Spin conditions in density-matrix bounds: isocyanocarbene (HCNC) with C1–N at 1.9 Å, (6e, 6o)

The model geometry, chosen for the triplet, is planar Cs, with these bond lengths in Å: C1–N 1.28; C2–N 1.21; C1–H 1.07. Angles: C1–N–C2 180°, H–C1–N 137°. From there C1–N is set to 1.9 Å, the pieces moving rigidly. H is the Coulomb Hamiltonian of 6 electrons in the 6 natural orbitals of a CASSCF/cc-pVDZ solution, averaged equally over ³A″ and ¹A′, with 7 inner orbitals (6 a′, 1 a″) kept full. This finite model is defined by its integrals in double precision, and its lower bounds say nothing about the continuum.

Orbitals (Cs labels; main atomic weights):
1 (a′): σ(C1–H); C1 2s 40%, H 1s 38%
2 (a′): σ(C1–N); N 2p 42%, C1 2p 26%, N 2s 16%
3 (a′): on C1; C1 2p 63%, C1 2s 26%
4 (a″): C1 2pπ
5 (a′): σ*(C1–N); C1 2p 54%, N 2p 19%
6 (a′): σ*(C1–H); H 1s 53%, C1 2p 31%

The determinant Φ with occupations |221100⟩ and unpaired spins up lies at −130.5149 hartree. E is H's lowest triplet eigenvalue, in millihartree (mEh) from there, and −E will be called the correlation energy. How much does each way of imposing the spin tighten the lower bound, and can the bounds order the triplet and the singlet of this H?

Energy bounds are rounded outwards (lower ones down, upper ones up). The gaps and percentages that follow come from the printed numbers.

⟨H⟩ is linear in the one- and two-electron density matrices (the moments), so its minimum under conditions that every state obeys is a lower bound, here certified in interval arithmetic. The minimizing moments are called the optimum. With annihilators a, occupations n = a†a and their total N, ⟨B†B⟩ ≥ 0 for any linear combination B of monomials aa (D), a†a† (Q) or a†a (G). For aaa (T1) or a†aa (T2), the three-electron terms cancel in ⟨B†B + BB†⟩ ≥ 0. T2′ is ⟨B†B + CC†⟩ ≥ 0, where C is of type a†aa and B adds single annihilators to it.

Full CI (99 ³A″ functions) gives a state Ψ with the leading weights |221100⟩ 0.950, |201120⟩ 0.021, |202110⟩ 0.0051, |021102⟩ 0.0044, |211110⟩ 0.0039, |210120⟩ 0.0038 and occupations 1.980, 1.935, 1.000, 1.000, 0.067, 0.018. Ψ proves E ≤ −54.036 and is numerically exact, so a lower bound's gap to that is its own slack. The lowest singlet (¹A′, led by |222000⟩ 0.888, |220200⟩ 0.059) is at most −25.710, the lowest quintet (⁵A″, led by |211110⟩ 0.962, |121110⟩ 0.020) is at most 229.0 and the lowest septet (⁷A″, led by |111111⟩ 1.00) is at most 981.2.

With only ⟨X(N − 6)⟩ = 0, for X = 1 or a†a, every spin is admitted. ⟨X(S_z − 1)⟩ = 0 admits every S ≥ 1. ⟨S²⟩ = 2 on spin-averaged moments admits mixtures, such as 2/3 singlet and 1/3 quintet (2/3×0 + 1/3×6 = 2). Those trial states give 2/3×(−25.710) + 1/3×229.0 ≈ 59.2, which is above E, so this mixture does no harm. One can also fix ⟨S²⟩ together with any S_z of the triplet. In the top component, S_z = 1, which is Ψ's and has 4 ↑ and 2 ↓ electrons, ⟨S₋S₊⟩ = 2 − 1×2 = 0, so ⟨XS₊⟩ = 0 as well.

Lower bounds on E, with gaps over the correlation energy (– was not run):
imposed | moments | DQG | DQG+T1 | DQG+T1+T2′ | seconds | ⟨S²⟩ at DQG
no spin | 237 | −71.70 (33%) | −59.71 (11%) | −54.531 (0.92%) | 0.08/0.2/0.8 | 1.91
S², averaged | 237 | −71.46 (32%) | −57.38 (6.2%) | −54.530 (0.91%) | 0.09/0.2/0.8 | 2.00
S_z = 1 alone | 578 | −57.76 (6.9%) | −54.328 (0.54%) | – | 0.3/0.5 | 2.01
S², S_z = 0 | 578 | −69.46 (29%) | −56.60 (4.7%) | – | 0.2/0.5 | 2.00
S², S_z = 1, S₊ | 578 | −57.52 (6.4%) | −54.305 (0.50%) | −54.046 (0.019%) | 0.4/0.7/4.2 | 2.00

The top component closes 80% of the averaged DQG gap. In a true triplet, the projection theorem gives that component's n↑, n↓ = n/2 ± 1/2 ⟨s·S⟩ for an orbital with occupation n and spin s. At the DQG optima (uncertified):
orbital | n↑, n↓ in Ψ | top component | averaged n | averaged ⟨s·S⟩ | implied n↑, n↓
1 | 0.992, 0.988 | 0.991, 0.987 | 1.969 | −0.003 | 0.983, 0.986
2 | 0.972, 0.963 | 0.971, 0.960 | 1.926 | 0.014 | 0.970, 0.956
3 | 0.993, 0.007 | 0.990, 0.010 | 1.015 | 0.981 | 0.998, 0.017
4 | 0.996, 0.004 | 0.995, 0.005 | 0.982 | 0.996 | 0.989, −0.007
5 | 0.037, 0.029 | 0.041, 0.029 | 0.080 | 0.015 | 0.048, 0.033
6 | 0.010, 0.008 | 0.012, 0.009 | 0.028 | −0.003 | 0.013, 0.016
No triplet has n₄↓ = −0.007.

Even in the top component, the DQG optimum violates T1, for example on orbitals 1 [σ(C1–H)], 5 [σ*(C1–N)] and 6 [σ*(C1–H)]. Take B₁ = a₆↑a₁↓a₁↑ and B₂ = a₆↑a₅↑a₁↓ (braces are anticommutators).
rounded mean of | Ψ | DQG
{B₁†, B₁} = n₁↑n₁↓n₆↑ + (1−n₁↑)(1−n₁↓)(1−n₆↑) = 1 − n₁↑ − n₁↓ − n₆↑ + n₁↑n₁↓ + n₁↑n₆↑ + n₁↓n₆↑ | 0.0021 | 0.0012
{B₂†, B₂} = n₁↓n₅↑n₆↑ + (1−n₁↓)(1−n₅↑)(1−n₆↑) | 0.0012 | 0.0005
{B₁†, B₂} = −[n₁↓n₆↑ − (1−n₁↓)(1−n₆↑)]a†₁↑a₅↑ = (1 − n₁↓ − n₆↑)a†₁↑a₅↑ | 0.0011 | 0.0017
In the last column the cross term's size exceeds the Cauchy–Schwarz limit √(0.0012×0.0005) = 0.0008. For B = B₁ − B₂, ⟨B†B + BB†⟩ = 0.0012 + 0.0005 − 2×0.0017 = −0.0017, against 0.0011 in Ψ. Alone, this 2×2 block gives E ≥ −57.49, closing 0.9% of the gap.

There too, the DQG optimum violates T2, for example on orbitals 1 [σ(C1–H)], 5 [σ*(C1–N)] and 6 [σ*(C1–H)]. Take B₁ = a†₁↑a₆↑a₅↑ and B₂ = a†₅↓a₆↑a₁↓.
rounded mean of | Ψ | DQG
{B₁†, B₁} = (1−n₁↑)n₅↑n₆↑ + n₁↑(1−n₅↑)(1−n₆↑) = n₁↑ − n₁↑n₅↑ − n₁↑n₆↑ + n₅↑n₆↑ | 0.9535 | 0.9568
{B₂†, B₂} = n₁↓(1−n₅↓)n₆↑ + (1−n₁↓)n₅↓(1−n₆↑) | 0.0023 | 0.0008
{B₁†, B₂} = [n₆↑ + (1−n₆↑)]a†₅↑a†₅↓a₁↓a₁↑ = a†₅↑a†₅↓a₁↓a₁↑ | −0.0272 | −0.0383
In the last column the cross term's size exceeds the Cauchy–Schwarz limit √(0.9568×0.0008) = 0.0277. For B = B₁ + 18B₂, ⟨B†B + BB†⟩ = 0.9568 + 324×0.0008 − 36×0.0383 = −0.1628, against 0.7195 in Ψ. Alone, this 2×2 block gains next to nothing.

With averaged moments, the DQG optimum violates T1, for example on orbitals 2 [σ(C1–N)], 4 [C1 2pπ] and 5 [σ*(C1–N)]. Take B₁ = a₅↑a₄↑a₂↓ and B₂ = a₅↑a₄↓a₂↑.
rounded mean of | averaged Ψ | DQG
{B₁†, B₁} = n₂↓n₄↑n₅↑ + (1−n₂↓)(1−n₄↑)(1−n₅↑) = 1 − n₂↓ − n₄↑ − n₅↑ + n₂↓n₄↑ + n₂↓n₅↑ + n₄↑n₅↑ | 0.005 | 0.001
{B₂†, B₂} = n₂↑n₄↓n₅↑ + (1−n₂↑)(1−n₄↓)(1−n₅↑) | 0.006 | −0.002
{B₁†, B₂} = [n₅↑ + (1−n₅↑)]a†₂↓a†₄↑a₄↓a₂↑ = a†₂↓a†₄↑a₄↓a₂↑ | 0.000 | 0.007
The last column's −0.002 for B₂ is already impossible, and the cross term makes it worse. For B = B₁ − B₂, ⟨B†B + BB†⟩ = 0.001 − 0.002 − 2×0.007 = −0.015, against 0.011 in the averaged Ψ.

The singlet is bounded with averaged moments and ⟨S²⟩ = 0. With the top component's bounds and the two trial energies, that encloses its height above the triplet.
conditions | singlet ≥ | at least | at most
DQG | −36.77 | −36.77 − (−54.036) = 17.266 | −25.710 − (−57.52) = 31.810
DQG+T1 | −29.18 | −29.18 − (−54.036) = 24.856 | −25.710 − (−54.305) = 28.595
DQG+T1+T2′ | −25.847 | −25.847 − (−54.036) = 28.189 | −25.710 − (−54.046) = 28.336
DQG proves that the triplet is the lower of the two in these orbitals, and the last rung pins the splitting to a width of 0.147, or 0.52% of the trial energies' difference.